Josephson array at offset charge 1/2 on the zigzag chain: moment bootstrap

On the infinite zigzag chain (short bonds join i to i + 1, and long bonds i to i + 2), each site has a phase θ and an integer charge n = −i∂/∂θ. A site has 2 short bonds and 2 long bonds. With ν = n − 1/2 and θ_ij = θ_i − θ_j,
H = ½ Σ ν_i² − (2/3) Σ_short cos θ_ij − (1/6) Σ_long cos θ_ij.
Bound the ground-state energy per site, e.

Bounds and proved ranges are rounded outwards (lower ends down, upper ends up). Gaps come from the rounded bounds.

A first lower bound is an uncertainty relation. Let C + iS = (2/3) Σ_short exp i(θ − θ_j) + (1/6) Σ_long exp i(θ − θ_j) around a site, so that C² + S² ≤ 25/9. For A = ν − i(1/2)S, A†A ≥ 0 reads ν² ≥ ½C − ¼S². A site's energy is at least ½ν² − ½C ≥ (1/8)C² − ¼C − 25/72, so e ≥ −17/36. Using instead ν² ≥ 1/4 and C ≤ 5/3 gives −17/24.

Trial states give the upper bounds −0.2438 from a mean-field product with ⟨n⟩ = 0.50 and |⟨exp iθ⟩| = 0.75; −0.2670 from a product of clusters of 4 sites; −0.2769, −0.2837, −0.2843 and −0.2844 from matrix-product states of bond dimension 2, 4, 8 and 12.

The bootstrap works with the moments of a large periodic lattice's ground state, which stays a ground state when averaged over the space group, complex conjugation, the global phase and (θ, ν) → (−θ, −ν). Let 1 be a neighbour of site 0 across a short bond and 2 be a neighbour across a long bond, with a prime for another such neighbour, and average over the choices. Products are Weyl-ordered. Then
e = ½⟨ν²⟩ − (2/3)⟨cos(θ₀ − θ₁)⟩ − (1/6)⟨cos(θ₀ − θ₂)⟩.
Minimizing this under constraints that the ground state obeys gives a lower bound. For any operators O, the matrix ⟨O†O′⟩ is positive (positivity), and ⟨[H, O]⟩ = 0 (stationarity). As no O can lower the energy, the matrix G(O, O′) = ½⟨O†[H, O′] + O′†[H, O]⟩ is positive too (stability). For example,
⟨[H, ν₀ exp i(θ₀ − θ₁)]⟩ = −1/3 − (1/3)⟨cos(θ₁ − θ₁′)⟩ − (1/6)⟨cos(θ₁ − θ₂)⟩ − ⟨ν₀ν₁ cos(θ₀ − θ₁)⟩ + ⟨ν₀² cos(θ₀ − θ₁)⟩ + (1/3)⟨cos(2θ₀ − 2θ₁)⟩ + (1/3)⟨cos(2θ₀ − θ₁ − θ₁′)⟩ + (1/6)⟨cos(2θ₀ − θ₁ − θ₂)⟩ = 0
⟨[H, ν₀ exp i(θ₀ − θ₂)]⟩ = −1/12 − (2/3)⟨cos(θ₁ − θ₂)⟩ − (1/12)⟨cos(θ₂ − θ₂′)⟩ − ⟨ν₀ν₂ cos(θ₀ − θ₂)⟩ + ⟨ν₀² cos(θ₀ − θ₂)⟩ + (1/12)⟨cos(2θ₀ − 2θ₂)⟩ + (2/3)⟨cos(2θ₀ − θ₁ − θ₂)⟩ + (1/12)⟨cos(2θ₀ − θ₂ − θ₂′)⟩ = 0
G(ν, ν) = (2/3)⟨cos(θ₀ − θ₁)⟩ + (1/6)⟨cos(θ₀ − θ₂)⟩
G(exp(iθ), exp(iθ)) = 1/2
G(ν exp(iθ), ν exp(iθ)) = 1/8 + (3/2)⟨ν²⟩ + (2/3)⟨cos(θ₀ − θ₁)⟩ + (1/6)⟨cos(θ₀ − θ₂)⟩
G(exp(iθ), ν exp(iθ)) = 1/4 + ⟨ν²⟩

The first rung is positivity for the operators 1, ν₀, and ν_j and exp ±iθ_0j for the 4 neighbours j of site 0. Later rungs add stationarity and stability, which grow with the moments in use, and these groups of operators (not counting any that the first rung has):
phases (29 operators): exp iθ within seven steps
far (42 operators): ν and exp iθ_ij on bonds with an end within two steps
two-step (20 operators): exp iθ_ik for two-step paths ijk that contain site 0
doubles (44 operators): exp 2iθ_ij on bonds at site 0, and exp ±i(θ_ji + θ_jk) for paths ijk that contain site 0
kicks (26 operators): exp iθ_i times 1, ν_i, ν_j or exp iθ_ij on the same bonds
currents (16 operators): ν_i exp ±iθ_ij there
integers: ⟨O†N(N − 1)O′⟩ is positive for phase factors O, as N = n₀ or n₀ + n_j is a whole number
Each dual certificate is checked in interval arithmetic. Its residual is controlled by a priori bounds from ⟨ν²⟩ ≤ 2.0, which holds because e is at most the energy of n = 0.

Each row keeps the earlier constraints. Where there was a choice, the first column shows the gap that each candidate would leave, and the best was taken. Gaps to −0.2844 are relative to the best trial state's gain over the state n = 0, which is 1/8 + 0.2844 = 0.4094.
gap if added | added | moments | largest matrix | e ≥ | gap | seconds (other candidates excluded)
– | first rung | 15 | 14 | −0.3881 | 25% | 0.01
phases 25%, far 22%, two-step 22%, doubles 13%, kicks 13%, currents 13%, integers 25%, stationarity 25%, stability 25% | kicks | 50 | 26 | −0.3378 | 13% | 0.03
phases 11%, far 11%, two-step 12%, doubles 13%, currents 13%, integers 13%, stationarity 13%, stability 13% | far | 107 | 56 | −0.3286 | 11% | 0.06
phases 11%, two-step 11%, doubles 10%, currents 10%, integers 11%, stationarity 10%, stability 10% | doubles | 353 | 100 | −0.3256 | 10% | 0.3
phases 10%, two-step 9.5%, currents 6.9%, integers 10%, stationarity 9.8%, stability 9.1% | currents | 387 | 116 | −0.3125 | 6.9% | 0.4
phases 6.9%, two-step 6.7%, integers 6.4%, stationarity 6.7%, stability 6.1% | stability | 782 | 116 | −0.3095 | 6.1% | 2
phases 6.1%, two-step 6.1%, integers 5.9%, stationarity 5.8% | stationarity | 782 | 116 | −0.3081 | 5.8% | 2
phases 5.8%, two-step 5.7%, integers 5.7% | two-step | 859 | 130 | −0.3078 | 5.7% | 2
phases 5.7%, integers 5.6% | integers | 956 | 130 | −0.3075 | 5.6% | 3
– | phases | 1246 | 130 | −0.3075 | 5.6% | 5
The last rung has 132 stationarity equations. Its gap is 6.7% without doubles, 6.7% without currents, 6.4% without far, 6.1% without stability, 5.8% without stationarity, 5.7% without two-step, 5.7% without integers and still 5.6% without kicks or without phases.

Some optimal moments of the first and last rungs follow. They are uncertified, and quantities at an optimum use their unrounded values. Extremizing a moment on the last rung, with the energy held below the best trial state's, proves a range for it. A dash marks a first-rung moment that isn't in e, or a range that wasn't calculated.
moment | first rung | last rung | proved range
⟨ν²⟩ | 0.32 | 0.45 | 0.40 to 0.55
⟨cos(θ₀ − θ₁)⟩ | 0.667 | 0.651 | 0.598 to 0.679
⟨cos(θ₀ − θ₂)⟩ | 0.63 | 0.59 | 0.49 to 0.65
⟨ν₀ν₁⟩ | – | −0.132 | –
⟨cos(2θ₀ − 2θ₁)⟩ | – | 0.186 | –
At the last optimum, G(exp(iθ), ν exp(iθ))² ≤ G(exp(iθ), exp(iθ)) G(ν exp(iθ), ν exp(iθ)) reads 0.702² ≤ 0.500 × 1.34. In all, −0.3075 ≤ e ≤ −0.2844. Fitted to the last rung's moments, the operator A ≈ ν₀ − 0.49i Σ_short sin θ_0j − 0.28i Σ_long sin θ_0j + 0.081i Σ_short sin 2θ_0j + 0.063i Σ_long sin 2θ_0j has ⟨A†A⟩ = 0.014 before rounding, against 0.45 for its first term alone, so its square is a nearly tight constraint.

With kicks, far, doubles, currents and stability added, at other Josephson couplings:
factor | e ≥ | trial state's e | ⟨ν²⟩
1/4 | −0.018 | 0.050 | 0.01 to 0.31
1/2 | −0.083 | −0.048 | 0.04 to 0.39
2 | −0.890 | −0.876 | 0.60 to 0.79
4 | −2.206 | −2.165 | 0.93 to 1.14